Sturmian bounds for H₆⁵⁺ as a piece of the triangular lattice

Nuclei 1–6, each of charge 1, are fixed in the xy plane at (0,2), (1,1), (1,3), (2,0), (2,2) and (2,4), with x in units of 0.75 and y in units of 0.75√3. An electron in ℝ³, at distances r₁, …, r₆ from them, has H = −½Δ − 1/r₁ − … − 1/r₆ in atomic units. We enclose its ground energy E.

Bounds are rounded outwards (lower ones down, upper ones up), and the ratios Mv/v up for E's lower bound and down for its upper one. Gaps and percentages of −E come from the printed bounds.

The point group C₂v makes the sites within {2,3} and {4,6} equivalent. The table gives the distances Rᵢⱼ, the potential of the other charges Zⱼ, and ⟨H⟩ (rounded up) in each nucleus's own 1s orbital. Distances, overlaps and matrices are shown rounded, but used unrounded.
site | to 1 | to 2 | to 3 | to 4 | to 5 | to 6 | Σ Zⱼ/Rᵢⱼ | 1s energy
1 | 0 | 1.5 | 1.5 | 3 | 1.5 | 3 | 2.67 | −2.91
2 | 1.5 | 0 | 2.60 | 1.5 | 1.5 | 3.97 | 2.64 | −2.87
4 | 3 | 1.5 | 3.97 | 0 | 2.60 | 5.20 | 1.83 | −2.23
5 | 1.5 | 1.5 | 1.5 | 2.60 | 0 | 2.60 | 2.77 | −3.00
Site 5 gives E ≤ −3.00, and merging all 6 units of charge gives E ≥ −18.

In the inner product of −½Δ + k²/2, k/rᵢ = Σₙ Pᵢₙ/n, where Pᵢₙ projects on the n² Sturmians of shell n about site i (hydrogen orbitals, all with exponent k). So H ≥ −k²/2 exactly when K = Σ ZᵢPᵢₙ/n is at most k (Birman–Schwinger). Past shell N, replacing 1/n by 1/(N+1) raises K and gives a lower bound on E, while replacing it by 0 gives an upper bound. As Σₙ Pᵢₙ = 1, either leaves a finite matrix.

For N = 1, K ≤ 3 + ½Σ ZᵢPᵢ₁, and that sum's nonzero eigenvalues are those of Mᵢⱼ = S(Rᵢⱼ)Zⱼ, with the overlap S(R) = (1+kR)e^(−kR). For a positive v, the top one lies between the least and greatest (Mv)ᵢ/vᵢ (Collatz–Wielandt). At k = 3.6, S(1.5) = 0.029, S(2.60) = 0.00090 and the rest are under 0.0005. Here are M, with its columns summed over equivalent sites, and a v:
M | 1 | 2,3 | 4,6 | 5 | v | Mv/v
1 | 1 | 0.058 | <0.001 | 0.029 | 1 | 1.088
2 | 0.029 | 1.001 | 0.029 | 0.029 | 1 | 1.088
4 | <0.001 | 0.029 | 1.000 | 0.001 | 1 | 1.031
5 | 0.029 | 0.058 | 0.002 | 1 | 1 | 1.089
So K ≤ 3 + 1.089/2 ≤ 3.6, and E ≥ −6.48.
For the upper bound, K ≥ Σ ZᵢPᵢ₁. At k = 1.75, S(1.5) = 0.263, S(2.60) = 0.059, S(3) = 0.033, S(3.97) = 0.0077 and S(5.20) = 0.0011. Here are M, with its columns summed over equivalent sites, and a v:
M | 1 | 2,3 | 4,6 | 5 | v | Mv/v
1 | 1 | 0.525 | 0.066 | 0.263 | 10 | 1.761
2 | 0.263 | 1.059 | 0.270 | 0.263 | 9 | 1.762
4 | 0.033 | 0.270 | 1.001 | 0.059 | 4 | 1.838
5 | 0.263 | 0.525 | 0.118 | 1 | 10 | 1.782
So K reaches 1.761 ≥ 1.75, and E ≤ −1.53125.

More shells, with k tuned, give these bounds in interval arithmetic. Only functions invariant under C₂v are needed, as the ground state is positive.
N | functions | tail 6/(N+1) | lower | upper | gap/(−E) | time
1 | 4 | 3 | −6.28 | −1.55 | 137% | 30 ms
2 | 14 | 2 | −4.15 | −2.33 | 53% | 20 ms
3 | 34 | 3/2 | −3.68 | −2.86 | 24% | 30 ms
4 | 66 | 6/5 | −3.54 | −3.15 | 11% | 30 ms
6 | 180 | 6/7 | −3.478 | −3.410 | 2.0% | 70 ms
8 | 380 | 2/3 | −3.468 | −3.447 | 0.61% | 0.1 s
12 | 1134 | 6/13 | −3.4630 | −3.4569 | 0.18% | 1.2 s
14 | 1736 | 2/5 | −3.4623 | −3.4582 | 0.12% | 2.6 s
From N = 8 to 14 the gap falls like N^−2.9. The upper bound passes site 5's −3.00 by N = 4. An uncertified Ritz calculation in 294 Gaussians gives −3.4608.

A cut only misprices the weight beyond it. Here, uncertified, are the N = 14 trial state's weights ⟨Pᵢₙ⟩ in percent, the Gaussians' ⟨1/rᵢ⟩ = −∂E/∂Zᵢ, and the same derivative of the N = 2 lower bound.
site | n=1 | 2 | 3 | 4 | 5 | 6 | 7 | n>7 | ⟨1/rᵢ⟩ | at N=2
1 | 28.2 | 39.0 | 25.2 | 5.1 | 0.9 | 0.4 | 0.4 | 0.8 | 0.958 | 1.31
2 | 18.2 | 29.1 | 30.9 | 15.1 | 3.6 | 1.2 | 0.5 | 1.4 | 0.794 | 1.13
4 | 0.8 | 4.3 | 14.5 | 26.4 | 26.6 | 15.5 | 5.8 | 6.1 | 0.393 | 0.788
5 | 34.2 | 39.4 | 20.8 | 3.4 | 0.8 | 0.4 | 0.3 | 0.7 | 1.03 | 1.33
So ⟨−½Δ⟩ ≈ −3.461 + 0.958 + 2×0.794 + 2×0.393 + 1.03 ≈ 0.90. Cutting only some sites from 8 shells to 2 drops the lower bound from −3.468 to −3.888 for {4,6} (12% of −E), −3.564 for {2,3} (2.8%), −3.487 for {1} (0.55%) and −3.483 for {5} (0.43%).

Changing the charge of {1}, at N = 8:
charge | E
0.25 | [−2.849, −2.828]
0.5 | [−3.037, −3.017]
0.75 | [−3.242, −3.222]
1 | [−3.468, −3.447]
1.25 | [−3.726, −3.699]
1.5 | [−4.031, −3.989]
E is concave in it, with slope −⟨1/r₁⟩. So the chords from 1 to 0.5 and 1.25 prove 0.82 ≤ ⟨1/r₁⟩ ≤ 1.12.